Second-order bounds on the occupation of 14a′ in trimethylborane

Trimethylborane, C₃H₉B, has the SMILES CB(C)C, whose order numbers its heavy atoms. The conformer taken has these (x, y, z) in Å and their images under x → −x: C1 (0, 0.95, 1.27), B2 (0, 0, 0), C3 (0, 0.62, −1.45), C4 (0, −1.57, 0.19), H on C1 (−0.87, 1.62, 1.23), H on C1 (0, 0.44, 2.24), H on C3 (0.87, 0.26, −2.02), H on C3 (0, 1.72, −1.49), H on C4 (0.87, −1.88, 0.78), H on C4 (0, −2.15, −0.74). Ĥ is the Coulomb Hamiltonian of 6 electrons (26 more are frozen) in 9 orbitals: 11a′² 12a′² 13a′² of Hartree–Fock (RHF) in cc-pVDZ, and the span of their 6 most occupied MP2 natural virtuals. Its rounded integrals define a finite-basis problem, not the continuum one. Energies are in Eh, with totals counted from E(RHF) = −143.555 Eh. The Fock levels are 11a′ −0.509 (50% on H), 12a′ −0.436 (34% on C3), 13a′ −0.433 (31% on C1), 14a′ 0.597, 15a′ 0.607, 16a′ 0.690 (47% on H), 17a′ 0.748 (51% on B2), 18a′ 0.754 and 19a′ 0.756. Percentages are uncertified weights of orbitals on atoms (all H together) and, below, of vectors in excitations i → a of the RHF determinant (only the largest are listed).

ψ is the lowest of 2520 ¹A′ states (in Cs), and A is the occupation of 14a′, the number of electrons in that orbital. Operators are projected on these states. Enclose ⟨A⟩ in ψ with a width quadratic in the error of the trial states φ: configuration interaction truncated by excitation rank. A sharp floor under the second level may be used. Bounds are rounded outwards. Widths are taken from the printed bounds; other table entries, intermediate steps and diagnostics use unrounded values.

As exceptions, shares of the width and ratios quoted in the text come from the printed numbers. The bound s on the sine of φ's angle to ψ is rounded up.

The one-electron matrix of A has the rounded eigenvalues 0 (×8), 1. Filling the unrounded ones from either end with 3 pairs gives A₋ = 0 ≤ A ≤ A₊ = 2. The second ¹A′ level (49% 12a′ → 14a′), rounded down, is β = 0.699. A verified Cholesky factorization of Ĥ − β plus a rank-one term proves that only ψ lies below it (this step needs the whole matrix, and is not timed below). Let E and a be the means in φ, r = (Ĥ − E)φ, σ = ‖r‖ and f = (A − a)φ. By Temple and Eckart, the sine of φ's angle to ψ is at most s = σ/√(σ² + (β − E)²).

For x ⊥ φ, subtracting [Ĥ, |x⟩⟨φ| − |φ⟩⟨x|] from A leaves ⟨A⟩ unchanged since ψ is an eigenstate (the hypervirial theorem). In φ, the mean becomes a′ = a − 2⟨r, x⟩ and the spread ρ = ‖f − Kx‖, where K is Ĥ − E projected off φ. Splitting ψ along and across φ then puts ⟨A⟩ between a′ ∓ 2sρ + s²(A∓ − a′ ∓ 2σ‖x‖), and solving Kx ≈ f removes the term linear in s.

CISDT has E = −0.0215 and σ = 0.01999, so s = 0.01999/√(0.01999² + 0.7205²) ≈ 0.0278. It has a = 0.00472, ‖f‖ = 0.08434 and ⟨r, f⟩ = 0. On f, K has mean 1.5835 and root mean square 1.5990, so the best multiple is x = (1.5835/1.5990²) f = 0.619 f, with ρ = 0.08434×√(1 − (1.5835/1.5990)²) ≈ 0.0117. With x minimizing ρ among m vectors f, Kf, …:
m | ms | ρ | ‖x‖ | a′ | 2sρ | lower | upper
0 | – | 0.0843 | 0 | 0.00472 | 0.00468 | A₋ | 0.011
1 | 15 | 0.0117 | 0.0522 | 0.00472 | 0.000650 | 0.0040 | 0.0070
2 | 25 | 0.00432 | 0.0539 | 0.00479 | 0.000240 | 0.0045 | 0.0066
4 | 45 | 0.00119 | 0.0545 | 0.00477 | 6.58×10⁻⁵ | 0.0046 | 0.0064
8 | 71 | 5.00×10⁻⁵ | 0.0546 | 0.00477 | 2.77×10⁻⁶ | 0.0047 | 0.0064
16 | 110 | 1.16×10⁻⁷ | 0.0546 | 0.00477 | 6.42×10⁻⁹ | 0.0047 | 0.0064

At m = 4 the bounds are 0.00477 − 6.58×10⁻⁵ − 0.000770×(0.005 + 0.0022) and 0.00477 + 6.58×10⁻⁵ + 0.000770×(1.995 + 0.0022). The two terms in ρ are then 7.3% of the width. The last x is 40% 13a′² → 14a′², 24% 12a′² → 14a′² and 8.3% 12a′ 13a′ → 14a′ 15a′, and its largest contributions to a′ − a are 8.0×10⁻⁶ (12a′² 13a′² → 14a′² 15a′²), 8.0×10⁻⁶ (12a′² 13a′² → 14a′² 17a′²) and 4.6×10⁻⁶ (12a′² 13a′² → 14a′² 19a′²).

Diagonalization gives 0.0047968, from which these errors are counted. Each row uses the first m within 15% of its best width, and the last column divides its width by 0.00480, the distance from RHF's 0 to the uncertified true 0.00480 (A₋ or A₊ marks a bound no better than that):
φ | dimension | σ | s | error of a | of the last a′ | width at m = 0 | m used | lower | upper | relative width
RHF | 1 | 0.197 | 0.272 | −0.0048 | −0.0048 | 0.15 | 0 | A₋ | 0.15 | 31
CISD | 190 | 0.0255 | 0.0354 | −0.00014 | −4.4×10⁻⁵ | 0.014 | 4 | 0.0046 | 0.0074 | 0.58
CISDT | 770 | 0.0200 | 0.0278 | −7.4×10⁻⁵ | −2.4×10⁻⁵ | 0.011 | 4 | 0.0046 | 0.0064 | 0.38
CISDTQ | 1715 | 0.00125 | 0.00174 | −3.4×10⁻⁷ | −6.4×10⁻⁸ | 0.00060 | 8 | 0.0047965 | 0.0048029 | 0.0013

For RHF the commutator gains less than 15%. From CISD to CISDTQ, s falls 20-fold, the plain width 23-fold and the corrected one 440-fold. The largest changes of occupation from RHF are 12a′ −0.011, 13a′ −0.011, 14a′ +0.005, 15a′ +0.005 and 17a′ +0.004 (uncertified).